BH⁵⁺ at a bond length of 1.5, lowest π state: finding a lower bound with a short, complete proof

An electron moves around two fixed nuclei on the z axis: A, of charge 5, at z = −0.75, and B, of charge 1, at z = 0.75. The boron nucleus is A, not B. The electron's distances are a from A and b from B. E is the lowest level with angular momentum 1 about the z axis. In atomic units, without the constant Coulomb energy between A and B,
  H = −∇²/2 + V, with V = −5/a − 1/b.
A large variational calculation gives E ≈ −3.73477 (computed), and the continuum for this symmetry starts at 0. The task is to prove a lower bound without a basis set, and to find an upper bound.

Use the prolate spheroidal coordinates λ = 2(a + b)/3 and μ = 2(a − b)/3, and let p = λ² − μ², so that λ ≥ 1, −1 ≤ μ ≤ 1 and V = 16μ/(3p) − 8λ/p. The lowest state is unique and has no nodes beyond those that its symmetry forces, so it is χ times a function of λ and μ, where χ = x + iy. As ∇²χ = 0, ∇²(χf) = χΔf, where Δf = ∇²f + 2∇χ·∇f/χ. Then
  |∇λ|² = 16(λ² − 1)/(9p), |∇μ|² = 16(1 − μ²)/(9p), ∇λ·∇μ = 0, Δλ = 64λ/(9p), Δμ = −64μ/(9p).

The local energy of φ = χ exp(−S) is
  W = Hφ/φ = V + ΔS/2 − |∇S|²/2.
For any state ψ of this form, integration by parts gives ⟨ψ|H − W|ψ⟩ = ∫|∇ψ − ψ∇φ/φ|²/2 ≥ 0, so E ≥ inf W (Barta's inequality). Here S must be finite inside the region. It may have cusps, but no kink across a surface, which would add a delta function to W. To be checked by hand, the proof must be short, so allow at most 25 terms in the numerator of W minus a constant, as one fraction in λ and μ. Limits are for ε → 0⁺. Proved bounds are rounded outwards, the window comes from the printed bounds, and its percentage is rounded up.

A beam search adds simple terms to S one at a time, within that limit, with constants sized from the variational calculation. At each step it keeps up to three forms of S, judged by their gap to the computed E and the length of the numerator, and in all it tries about 70. The steps below retrace the winning form, and show in hindsight that all but the last fall short of the final bound. Each new term is compared with others that are picked afterwards, from those that do clearly worse, or from the best few of those that are too long for the search.

Start with S = αλ + βμ, for which
  W = −8α²(λ² − 1)/(9p) − 8β²(1 − μ²)/(9p) + 8(4α − 9)λ/(9p) + 16(3 − 2β)μ/(9p).
A search over simple configurations finds a few that bound inf W from above.
  At λ = 1 + ε, μ = 1 (at B), εW tends to C₁ = 16α/9 − 16β/9 − 4/3, which must not be negative.
  At λ = 2, μ = −1 (on the axis, 0.75 from A), W is W₁ = −8α²/9 + 64α/27 + 32β/27 − 64/9.
So inf W ≤ W₁ + 2C₁/3 = −8α²/9 + 32α/9 − 8 = −40/9 − 8(α − 2)²/9. Whatever the coefficients, that is at most −4.44.

Some candidates for a term γf, with all the coefficients optimized (computed):
  f | terms in the numerator | best γ | inf W
  1/(3 − μ) | 17 | −3.5 | −3.76
  μ²/(3 + λ) | 24 | −0.81 | −3.81
  μ²/λ | 13 | −0.29 | −3.89
The winning form has f = 1/(3 − μ), for which Δf = (32(1 − μ²)/(3 − μ)³ − 64μ/(3 − μ)²)/(9p), so that S = αλ + βμ + γ/(3 − μ) and
  W = −8α²(λ² − 1)/(9p) + 8(4α − 9)λ/(9p) + 16(3 − 2β)μ/(9p) − 32γμ/(9p(3 − μ)²) + 16γ(1 − μ²)/(9p(3 − μ)³) − 8(1 − μ²)(β + γ/(3 − μ)²)²/(9p).
A search over simple configurations finds a few that bound inf W from above.
  At λ = 1.5, μ = −2/3 (0.63 from A), W is W₁ = −8α²/13 − 32β²/117 − 64βγ/1573 − 288γ²/190333 + 192α/65 + 256β/195 + 9408γ/86515 − 112/13.
  At λ = 2, μ = 1/3 (1.3 from B), W is W₂ = −24α²/35 − 64β²/315 − 2βγ/35 − 9γ²/2240 + 64α/35 − 32β/105 − 3γ/140 − 128/35.
  At λ = 2, μ = −0.5 (1.1 from A), W is W₃ = −32α²/45 − 8β²/45 − 64βγ/2205 − 128γ²/108045 + 256α/135 + 64β/135 + 2176γ/46305 − 224/45.
So inf W ≤ 13W₁/20 + W₂/5 + 3W₃/20 = −338α²/525 − 386β²/1575 − 18778βγ/444675 − 331532189γ²/168734596800 + 4048α/1575 + 272β/315 + 30177839γ/410879700 − 3716/525, which is concave. Whatever the coefficients, that is at most −3.75.

Some candidates for a term δf, with all the coefficients optimized (computed):
  f | terms in the numerator | best δ | inf W
  λ/(2 + λ) | 45 | −0.40 | −3.7360
  μ⁵ | 25 | −0.00048 | −3.7571
  ln(2 + μ) | 23 | −0.011 | −3.7568
  ln(1 + λ) | 24 | −0.21 | −3.7375
The winning form has f = ln(1 + λ), for which Δf = (64λ/(1 + λ) − 16(λ² − 1)/(1 + λ)²)/(9p), so that S = αλ + βμ + γ/(3 − μ) + δ ln(1 + λ).
The optimum has α ≈ 2.05, β ≈ 2.03, γ ≈ −3.45 and δ ≈ −0.214. To leave room to round the coefficients, aim for E ≥ −3.738. No short proof of that is found, nor of E ≥ −3.739, so settle for E ≥ −3.74.

Round the coefficients to fractions one at a time, optimizing the rest again. Repeat with larger denominators, and keep the shortest proof found. With S = 2.05λ + 2.025μ − 3.445/(3 − μ) − 0.2125 ln(1 + λ),
  p(V + 3.74) = 187λ²/50 − 8λ + 16μ/3 − 187μ²/50
  pΔS/2 = 328λ/45 − 34λ/(45(1 + λ)) + 17(λ² − 1)/(90(1 + λ)²) − 36μ/5 + 2756μ/(225(3 − μ)²) − 1378(1 − μ²)/(225(3 − μ)³)
  p|∇S|²/2 = 8(41/20 − 17/(80(1 + λ)))²(λ² − 1)/9 + 8(1 − μ²)(81/40 − 689/(200(3 − μ)²))²/9
The variables separate, as p(W + 3.74) = F + G with
  F = −32λ/45 + 187λ²/50 − 34λ/(45(1 + λ)) + 17(λ² − 1)/(90(1 + λ)²) − 8(41/20 − 17/(80(1 + λ)))²(λ² − 1)/9
  G = −28μ/15 − 187μ²/50 + 2756μ/(225(3 − μ)²) − 1378(1 − μ²)/(225(3 − μ)³) − 8(1 − μ²)(81/40 − 689/(200(3 − μ)²))²/9
Numerically, F is lowest near λ = 1.45, at 2.6424, and G near μ = −0.83, at −2.6403. As p > 0, it is enough to prove F ≥ 2.641 and G ≥ −2.641.
Clearing the denominators of F,
  N = 36000(1 + λ)(F − 2.641) = 6169 − 8041λ + 2440λ² + 160λ³
Put λ = 1 + w, with w ≥ 0. Then
  N = 728 − 2681w + 2920w² + 160w³
Rounding each coefficient down gives N ≥ 20Q, where
  Q = 36 − 135w + 145w² + 8w³
    Its terms come closest to cancelling near w = 0.49, so try simple squares, including some that are small there, and choose among them by linear programming:
    = 35(1 − 2w)² + 1 + 5w + 5w² + 8w³
Clearing the denominators of G,
  M = 45000(2.641 + G)(3 − μ)⁴ = 61709 − 36700μ − 184394μ² + 92000μ³ + 173880μ⁴ − 32700μ⁵ − 4275μ⁶
Put μ = 1 − 2v, with 0 ≤ v ≤ 1. Then
  M = 69520 − 753764v + 2975044v² − 3000160v³ − 859920v⁴ + 1867200v⁵ − 273600v⁶
    Its terms come closest to cancelling near v = 0.92, so try simple squares, including some that are small there, and choose among them by linear programming:
    = 30900(1 − 6v + 5v²)²(1 − v²) + (1 − 5v + 4v²)²(38600 + 817v) + 19900v²(4 − 5v²)² + 20 + 2219v + 514v² + 79v³ + 60v⁴ + 128v⁵ + 1400v⁶
In the final forms, every term is a product of squares and of factors that are nonnegative in the allowed ranges, so W ≥ −3.74 everywhere, and E ≥ −3.74.

For an upper bound, try ψ = χP exp(−S), with S = αλ and P a polynomial. With the parameters optimized (computed), a constant polynomial gives −2.99956. Add up to three more terms, one at a time, for as long as each closes at least 5% of the gap to the computed E and leaves the working short.
For the first of them, 10 candidates are tried. The best, and a few of those that do clearly worse, would give:
  λμ²: −3.01581
  μ: −3.52489
  λ²μ²: −3.00941
  μ⁴: −3.01343
Keep μ.
The other nine are tried for the next term, and are listed in the same way:
  λ: −3.52489
  μ²: −3.70280
  λμ²: −3.68396
  μ³: −3.52920
Keep μ².
The other eight are tried for the next term, and are listed in the same way:
  μ⁴: −3.70341
  λμ: −3.70280
  μ³: −3.73205
  λμ²: −3.70280
Keep μ³.

Take S = 53λ/27 and P = 9 − 15μ + 16μ² − 9μ³. By the variational principle E ≤ ⟨WP² + |∇P|²/2⟩/⟨P²⟩, where ⟨X⟩ is the mean of X with weight |χ|² exp(−2S). Here
  W = V + ΔS/2 − |∇S|²/2 = 8(2809 − 837λ + 4374μ − 2809λ²)/(6561p)
  P² = 81 − 270μ + 513μ² − 642μ³ + 526μ⁴ − 288μ⁵ + 81μ⁶
  |∇P|²/2 = 8(225 − 960μ + 1609μ² − 768μ³ − 1105μ⁴ + 1728μ⁵ − 729μ⁶)/(9p)
The volume element times |χ|² is proportional to (1 − μ²)(λ² − 1)(λ² − μ²), with μ from −1 to 1 and λ from 1 to ∞. Every integrand is then a polynomial times exp(−kλ), and the integrals Aₙ of λⁿ exp(−kλ) obey Aₙ = A₀ + nAₙ₋₁/k.
With the exact means, ⟨P²⟩ ≈ 215.3233 and ⟨WP² + |∇P|²/2⟩ ≈ −803.5702, which proves E ≤ −3.73192.

Together, −3.74 ≤ E ≤ −3.73192, a window of 0.00808. The continuum for this symmetry starts at 0, so the state is bound, and the window is at most 0.22% of its binding energy.